Weighted clusters for the spin-1/2 ring-exchange model on a five-coordinated tetragonal net, J = (0.6, 1, 0.3), K = 1

Spins 1/2 sit on an infinite five-coordinated tetragonal net. Its 3D cell has four sites (A1 to A4), and A3(1,0,−1) is A3 shifted by (1,0,−1) cells. Each cell's ten bonds form three symmetry classes:
class 1, J₁ = 0.6: A1–A2, A3–A4 (making dimers)
class 2, J₂ = 1: A1–A3(1,0,−1), A1–A4(0,1,0), A2–A3(0,−1,0), A2–A4(−1,0,−1) (making chains)
class 3, J₃ = 0.3: A1–A3(0,0,−1), A1–A4, A2–A3, A2–A4(0,0,−1) (making chains)
H = Σ J Sᵢ·Sⱼ + K Σ R counts each bond once, with K = 1 and ħ = 1. Each cell has a term R on the rings A1–A2–A3–A4 and A1–A2–A4(0,0,−1)–A3(0,0,−1). It is the cyclic permutation of the four spins plus its inverse. Bound the ground-state energy per site, e.

Bounds are rounded outwards (lower ones down, upper ones up). Unless stated otherwise, gaps and percentages come from the printed numbers.

Let c₁, c₂, c₃ be the means of ⟨S·S⟩ over each class and r that of ⟨R⟩ over the rings. Then e = 0.3 c₁ + c₂ + 0.3 c₃ + 0.5 r. One bond has S·S = −3/4, 1/4 at total spin 0, 1, with levels −0.45, 0.15 in class 1; −0.75, 0.25 in class 2; −0.225, 0.075 in class 3. R lies between −2 and 2. Term by term, e ≥ −(1/2) × 0.45 − 0.75 − 0.225 − (1/2) × 2 = −2.2000.

Any state bounds e from above. These repeat a unit along the given cell vectors, perhaps with commuting or disjoint gates on top, so that interval arithmetic can evaluate them on the infinite lattice.
optimized unit | repeated by | e ≤
eight unentangled spins | (1,0,1) (1,0,−1) (0,1,1) | −0.5 + 10⁻⁶
one 16-site cluster | (1,0,1) (1,0,−1) (0,2,0) | −0.8284
one 16-site cluster joined by four 4-site gates | (1,0,1) (1,0,−1) (0,2,0) | −0.8408

For Anderson's cluster bound, spread one cell's total couplings, 1.2 for c₁, 4 for c₂, 1.2 for c₃ and 2 for r, over the matching terms in a cluster, to make an operator W. Averaged over its symmetry copies, ⟨W⟩ = 4e in the ground state, so e ≥ λ/4 for its lowest eigenvalue λ. The weights can be tuned, and other terms added with weights that cancel over equivalent places, since neither changes that average. These are five of 38 clusters tried with tuned weights, each the best trade-off of bound and simplicity in its size range, except IV, picked as a weaker contrast:
I, A1 with its five neighbours and two further sites: A1, A2, A4, A3(0,0,−1), A4(0,1,0), A3(1,0,−1), A3, A4(0,0,−1)
II, a class-1 bond with its eight neighbours: A1, A2, A3, A4, A3(0,0,−1), A4(0,0,−1), A3(0,−1,0), A4(0,1,0), A3(1,0,−1), A4(−1,0,−1)
III, A1 with its five neighbours and six further sites: A1, A2, A4, A3(0,0,−1), A4(0,1,0), A3(1,0,−1), A3, A4(0,0,−1), A2(0,0,1), A2(0,0,−1), A3(0,−1,0), A4(−1,0,−1)
IV, a square with four of its twelve neighbours and four further sites: A1, A2, A3, A4, A1(0,0,1), A2(0,0,1), A3(0,0,−1), A4(0,0,−1), A1(−1,0,0), A2(1,0,0), A3(1,0,0), A4(−1,0,0)
V, a class-1 bond with its eight neighbours and four further sites: A1, A2, A3, A4, A3(0,0,−1), A4(0,0,−1), A3(0,−1,0), A4(0,1,0), A3(1,0,−1), A4(−1,0,−1), A1(0,0,1), A1(0,0,−1), A2(0,0,1), A2(0,0,−1)

The table has certified lower bounds on e, with the number of free weights in brackets. The gap is from a row's best bound to the best trial state's energy, relative to 0.9658, that state's depth below the infinite-temperature energy 0.125.
cluster | sites | bonds by class | equal weights | tuned weights | added pair terms | added four-site terms | gap | seconds
I | 8 | 3+2+4 | −1.3126 | −1.2178 (2) | −1.2053 (4) | −1.1773 (12) | 35% | 0.2
II | 10 | 3+4+4 | −1.2266 | −1.1722 (1) | none free | none free | 34% | 0.3
III | 12 | 3+4+6 | −1.2227 | −1.1654 (4) | −1.1289 (15) | not run | 30% | 0.8
IV | 12 | 4+4+8 | −1.3493 | −1.3048 (4) | −1.3046 (5) | −1.2971 (15) | 47% | 0.7
V | 14 | 5+4+8 | −1.2499 | −1.1053 (4) | −1.0963 (7) | not run | 26% | 2
On V, tuned weights close 35% of the gap from −1.2499 and added pair terms 2.2%. The 10 sites of II beat the 12 of IV by 0.1249.

Number the sites of V from 1 to 14. Each row's terms share its weight evenly.
for | terms | equal weight | mean in a ground state of that W | tuned weight
c₁ | 1–2 | 0.24 | 0.051 | 1.06
c₁ | 3–4, 5–6 | 0.48 | −0.341 | 0.06
c₁ | 11–13, 12–14 | 0.48 | −0.141 | 0.08
c₂ | 1–8, 1–9, 2–7, 2–10 | 4 | −0.433 | 4
c₃ | 1–4, 1–5, 2–3, 2–6 | 0.6 | −0.105 | 0.54
c₃ | 3–11, 4–13, 5–14, 6–12 | 0.6 | −0.230 | 0.66
r | 1–2–3–4, 1–2–6–5 | 1 | −0.927 | 1.68
r | 11–13–4–3, 12–14–5–6 | 1 | −1.921 | 0.32
Equal weights let r be −1.921 on 11–13–4–3 but −0.927 on the equivalent 1–2–3–4. Tuning gives these two terms the weights 0.16 and 0.84, and both means become −1.503 in a mixture of the tuned W's lowest states. For total Sᶻ = 1, 2, 3, 4, 5, W's lowest levels are −4.4221, −4.4221, −4.4221, −3.8795, −2.8776, and no other sector goes below the least of them. With these rounded weights, interval Cholesky factorization proves W ≥ −4.4221, so e ≥ −1.1056. The table's −1.1053 comes from a separate certificate, with the weights tuned to seven decimals.

That optimum still tells apart operators that the lattice makes equivalent. Added terms equalize the sets (a), (b) and (c) in turn.
set | added terms | mean just before its turn | weight
(a) | S·S on 1–13, 1–14, 2–11, 2–12 | 0.011 | 0.36
(a) | S·S on 3–6, 4–5 | −0.138 | −0.36
(b) | S·S on 1–11, 1–12, 2–13, 2–14 | −0.030 | 0.43
(b) | S·S on 3–5, 4–6 | −0.074 | −0.43
(c) | S·S on 1–3, 1–6, 2–4, 2–5 | −0.034 | −0.17
(c) | S·S on 3–13, 4–11, 5–12, 6–14 | −0.012 | 0.17
The eight earlier weights are now 1.23, −0.11, 0.08, 4, 0.8, 0.4, 1.78, 0.22. With this rounding, W ≥ −4.3854, so e ≥ −1.0964, a gain of 0.0092. With unrounded weights, the three steps bring 63%, 31% and 6% of the gain. The table's −1.0963 comes from a separate certificate, with the weights tuned to seven decimals.

The best lower bound is the table's entry for V with added pair terms, whose certificate isn't printed. So −1.0963 ≤ e ≤ −0.8408, which is 0.3408 to 0.5963 below the unentangled state's −0.5. Diagonalizing 16 sites with periods (1,1,0) (1,−1,0) (0,0,2) gives an uncertified −1.0215.
uncertified mean | optimum of cluster V | best trial state | difference × coefficient in e
c₁ | −0.2010 | −0.1806 | 0.0061
c₂ | −0.2465 | −0.1065 | 0.1400
c₃ | −0.1159 | −0.0597 | 0.0169
r | −1.5093 | −1.3246 | 0.0924
The last column adds up to 0.2554, which differs from cluster V's gap of 0.2555 owing to rounding.

Retuning cluster III, without added terms, at other values of K gives these bounds, beside its uncertified means:
K | e ≥ | c₁ | c₂ | c₃ | r
0.25 | −0.6355 | −0.27 | −0.41 | −0.22 | −0.61
0.5 | −0.7620 | −0.22 | −0.32 | −0.09 | −1.40
0.75 | −0.9531 | −0.21 | −0.25 | −0.11 | −1.63
1.25 | −1.3903 | −0.17 | −0.15 | −0.13 | −1.83
1.5 | −1.6222 | −0.17 | −0.13 | −0.13 | −1.88
2 | −2.0973 | −0.16 | −0.09 | −0.13 | −1.92
Used as a trial state at another K, the original ground state has energy e + (0.5 r)(K − 1), which can't be below that row's bound. Since e ≤ −0.8408, K = 0.25 gives r ≤ (−0.6355 + 0.8408)/(−0.375) ≤ −0.547.